An electron in a disc with a magnetic field: local-energy bounds

In effective atomic units, H = ½(−i∇ + A)² acts in the 2D continuum region r < 1.5, with ψ = 0 at r = 1.5. The vector potential A_φ = 2r describes a uniform field B = 4. States go as e^(imφ). Bound E, the lowest level with m = −1, from both sides. Levels are counted within that sector.

Bounds, including intermediate ones, are rounded outwards (lower ones down, upper ones up). Gaps and shortfalls come from the printed numbers.

Here ½(m/r + A_φ)² = 0.5/r² − 2 + 2r². Since −2 + 2r² ≥ −2, and the lowest level without it is at least 3.262, E ≥ 1.262.

Put r = 1.5x and write the radial function as r f(x). On 0 < x < 1,
  Hf = [−4x f″ − 12f′ − (36x − 81x³)f]/(18x).
The boundary condition is f(1) = 0. If f > 0 inside, E lies between the extremes of the local energy e = Hf/f (Barta). For e to stay finite, f needs f′(0) = 0 and f″(1) = −3f′(1).

For f = a₀ + a₁x + a₂x² + a₃x³ that means a₁ = 0, a₀ + a₁ + a₂ + a₃ = 0 and 3a₁ + 8a₂ + 15a₃ = 0, so f = 7 − 15x² + 8x³ = (1 − x)(7 + 7x − 8x²). Then e = (76 − 84x + 285x² + 189x³ − 216x⁴)/(42 + 42x − 48x²), which is least near x = 0.19 and greatest at x = 1, so 1.47 ≤ E ≤ 125/18.

Degree 4 allows:
  f = (1 − x)(4 + 4x − 11x² + 5x³) = 4 − 15x² + 16x³ − 5x⁴,
  f′ = −30x + 48x² − 20x³,
  f″ = −30 + 96x − 60x²,
  18x·Hf = 336x − 960x² + 1344x³ − 576x⁴ − 1035x⁵ + 1296x⁶ − 405x⁷,
  e = (112 − 208x + 240x² + 48x³ − 297x⁴ + 135x⁵)/(24 + 24x − 66x² + 30x³).
Expand both polynomials in x^j(1 − x)^(5 − j):
j | numerator | denominator | ratio
0 | 112 | 24 | 4.67
1 | 352 | 144 | 2.44
2 | 528 | 270 | 1.96
3 | 640 | 216 | 2.96
4 | 247 | 78 | 3.17
5 | 30 | 12 | 2.50
The denominators are positive, so f has no other zero and e is a weighted mean of the ratios. Rows 2 and 0, rounded outwards, prove 1.95 ≤ E ≤ 4.67. Subdivision sharpens that to 2.50 ≤ E ≤ 4.67, with e least at x = 1.

Degree 6 allows:
  f = (1 − x)(4 + 4x − 7x² − 7x³ + 12x⁴ − 4x⁵) = 4 − 11x² + 19x⁴ − 16x⁵ + 4x⁶,
  f′ = −22x + 76x³ − 80x⁴ + 24x⁵,
  f″ = −22 + 228x² − 320x³ + 120x⁴,
  18x·Hf = 208x − 1104x³ + 2240x⁴ − 2343x⁵ + 576x⁶ + 1395x⁷ − 1296x⁸ + 324x⁹,
  e = (208 + 208x − 896x² + 1344x³ − 999x⁴ − 423x⁵ + 972x⁶ − 324x⁷)/(72 + 72x − 126x² − 126x³ + 216x⁴ − 72x⁵).
Expand both polynomials in x^j(1 − x)^(7 − j):
j | numerator | denominator | ratio
0 | 208 | 72 | 2.889
1 | 1664 | 576 | 2.889
2 | 4720 | 1818 | 2.596
3 | 7264 | 2844 | 2.554
4 | 6857 | 2412 | 2.843
5 | 3172 | 1152 | 2.753
6 | 729 | 306 | 2.382
7 | 90 | 36 | 2.500
Rows 6 and 0 prove 2.382 ≤ E ≤ 2.889.

The next level in the sector is Δ ≈ 7.78 higher. Polynomials fitted to flatten e about a numerical solution's energy, checked exactly, give:
degree | lower | upper | gap/Δ | seconds
5 | 2.34 | 3.10 | 0.098 | 0.008
7 | 2.650 | 2.707 | 0.0073 | 0.01
9 | 2.6762 | 2.6786 | 3.1e-4 | 0.01
11 | 2.677349 | 2.677418 | 8.9e-6 | 0.02
14 | 2.67738327 | 2.67738366 | 5.0e-8 | 0.03

At E ≈ 2.677 the eigenfunction's series begins 1 − 2.63x² + 3.15x⁴, and f/4 begins 1 − 2.75x² + 4.75x⁴ − 4x⁵. The printed f of degree 6 has ⟨r⟩ ≈ 0.7747, against 0.7767 for the eigenfunction (both uncertified). Its bounds are 0.065 Δ apart, while its mean energy is only 1.8e-5 Δ above E (from unrounded values). The comparison bound falls short of the best upper bound by 0.18 Δ (potential's minimum).

The sector's lowest level of H + gr² is concave in g, with slope ⟨r²⟩. Local-energy bounds put it above 2.74379 at g = 0.1, above 2.61057 at g = −0.1 and below 2.67739 at g = 0. The two chords give 0.6640 ≤ ⟨r²⟩ ≤ 0.6682.